A two-dimensional acceptor with heavy–light hole mixing

In effective atomic units H = ½p² + 0.1[(p_x² − p_y²)σ_x + 2p_xp_yσ_y] − ½σ_z − 1/r, with Pauli matrices σ for the two hole subbands. Enclose E, the second level with F_z = L_z + σ_z = 1, in the 2D continuum.

Bounds are rounded outwards (lower ones down, upper ones up), and each ε up to which W ≥ 0 is proved is rounded down. Gaps and percentages come from the printed numbers.

The bands' inverse masses are 0.8 and 1.2. At p = 0 the states σ_z = 1, −1 have energies −0.5 and 0.5, so the lowest edge is E₀ = −0.5. The kinetic energy is ½p·Gp for a 4×4 matrix G, whose symmetric choice has eigenvalues 0.6, 1 (×2) and 1.4. The momenta commute, so 0.2iε_abσ_z can be added to G_ab for free, which makes them 0.8 (×3) and 1.6.

The kinetic energy is at least 0.4p², and the sector's second Coulomb level has n = 3/2, so E ≥ −1/(2·0.8·1.5²) − 0.5 ≥ −0.7778.

To prove E ≥ ε, show that H − ε has at most one negative eigenvalue. For a share t of the kinetic energy, write H − ε = [t(p² + λ²)/2 − 1/r] + W. The bracket is diagonal in the Sturmians, which are Coulomb functions with the common exponent λ and ⟨1/r⟩ = 1. Its entries are tλn − 1, with n = radial nodes + |m| + ½, so only the first few are negative. W is a sum of squares ‖Xψ‖². Projecting each Xψ on a few Sturmians can only lower it, and leaves a finite matrix (Bazley–Fox).

Take t = 0.79, λ = 0.79 and ε = −0.7466, so that W = ½p·(G − 0.79)p + diag(0.0000805, 1.0000805). Drop the last term, which is positive. Let c₁ to c₁₀ be ψ's coefficients on (n, m, spin) = (1/2, 0, ↑), (3/2, 0, ↑), (5/2, 0, ↑), (5/2, 2, ↓), (7/2, 0, ↑), (7/2, 2, ↓), (9/2, 0, ↑), (9/2, 2, ↓), (11/2, 0, ↑), (11/2, 2, ↓). The bracket is nonnegative on all others, and on these it gives
  −0.68795c₁² − 0.06385c₂² + 0.56025c₃² + 0.56025c₄² + 1.18435c₅² + 1.18435c₆² + 1.80845c₇² + 1.80845c₈² + 2.43255c₉² + 2.43255c₁₀².
Projected on n ≤ 9/2, the term in p·(G − t)p adds
  0.03871(c₁ + (6/7)c₂ − (5/14)c₃ − 2.083c₄ − (1/2)c₅ − (5√30/21)c₆ − (9/14)c₇ − (15√10/49)c₈ − (5/14)c₉ − 0.4929c₁₀)²
  + 0.07110(c₂ + (3/4)c₃ + (5√6/42)c₄ − (7/12)c₅ − (5√30/18)c₆ − (3/4)c₇ − (5√10/14)c₈ − (5/12)c₉ − 0.5751c₁₀)²
  + 0.09332(c₃ + (10√6/63)c₄ + (5/9)c₅ + 0.2898c₆ − c₇ − (10√10/21)c₈ − (5/9)c₉ − 0.7667c₁₀)²
  + 0.01910(c₄ + 0.4224c₆ − 0.06435c₈ − 0.03277c₁₀)²
  + 0.09217(c₅ + (2√30/21)c₆ − c₉ − (2√210/21)c₁₀)²
  + 0.02185(c₆ + 0.4589c₈ − 0.07756c₁₀)²
  + 0.02145(c₈ + (√21/7)c₁₀)²
  + 0.01147(c₁₀)².
The sum has the diagonal −0.649, 0.0357, 0.699, 0.767, 1.34, 1.47, 1.96, 2.17, 2.57, 2.72. Eliminating c₁₀ down to c₁ gives the pivots 2.72, 2.56, 2.16, 1.93, 1.46, 1.31, 0.760, 0.664, 0.0080, −0.719. With only one negative pivot, E ≥ −0.7466.

Now every square is projected on n ≤ N + 1. The upper bound is Rayleigh–Ritz's on n ≤ N, with its own λ, and both are checked in interval arithmetic.
N | functions | λ | t | lower | upper | gap/binding | seconds, given λ
3/2 | 2 | 0.8 | 0.79 | −0.754 | −0.7220 | 0.14 | 0.02
5/2 | 4 | 0.75 | 0.79 | −0.746 | −0.7225 | 0.10 | 0.02
9/2 | 8 | 0.75 | 0.79 | −0.7361 | −0.7274 | 0.038 | 0.03
13/2 | 12 | 0.75 | 0.79 | −0.7330 | −0.72857 | 0.019 | 0.03
19/2 | 18 | 0.75 | 0.79 | −0.7311 | −0.72890 | 0.0096 | 0.03
27/2 | 26 | 0.75 | 0.79 | −0.7302 | −0.72900 | 0.0052 | 0.03
39/2 | 38 | 0.75 | 0.79 | −0.72961 | −0.729026 | 0.0025 | 0.03
55/2 | 54 | 0.75 | 0.79 | −0.72934 | −0.729034 | 0.0013 | 0.04
79/2 | 78 | 0.75 | 0.79 | −0.72919 | −0.729036 | 6.7e-4 | 0.05
111/2 | 110 | 0.75 | 0.79 | −0.729117 | −0.729037 | 3.5e-4 | 0.07
159/2 | 158 | 0.75 | 0.79 | −0.729077 | −0.729037 | 1.7e-4 | 0.1
The binding energy obeys 0.229037 ≤ E₀ − E ≤ 0.229077, and relative gaps use its lower end. The earlier lower bounds fall short of the best upper one by 21% (heaviest mass) and 7.7% (the worked projection).

At N = 159/2 and λ = 0.75, a small t leaves more Sturmians with tλn < 1, and a large t makes W ≥ 0 fail sooner:
t | 1/(tλ) | W ≥ 0 is proved up to ε = | lower
0.08 | 16.7 | −0.5225 | −0.7324
0.2 | 6.67 | −0.5563 | −0.72985
0.4 | 3.33 | −0.6125 | −0.72931
0.79 | 1.69 | −0.7222 | −0.729077

The best Ritz function's moments (uncertified) are ⟨1/r⟩ ≈ 0.463, ⟨r⟩ ≈ 3.39, ⟨p²⟩ ≈ 0.491 and ⟨σ_z⟩ ≈ 0.995. The weights of abs(m) = 0 and 2 are 0.9977 and 0.0023.

Other levels, bounded the same way:
sector | level | lower | upper | level − E ≥ | ≤
F_z = 0 | 1 | −0.72653 | −0.72651 | 0.00250 | 0.00257
F_z = 2 | 1 | −0.72523 | −0.72521 | 0.00380 | 0.00387
F_z = −1 | 1 | −1.58134 | −1.58108 | −0.85231 | −0.85200
F_z = 1 | 1 | −2.55831 | −2.55816 | −1.82928 | −1.82908

Varying the coefficient of −σ_z:
coefficient of −σ_z | E₀ | binding at least | at most
0 | 0 | 0.23393 | 0.23399
0.25 | −0.25 | 0.23055 | 0.23061
0.5 | −0.5 | 0.22903 | 0.22908
1 | −1 | 0.22744 | 0.22751
2 | −2 | 0.22598 | 0.22605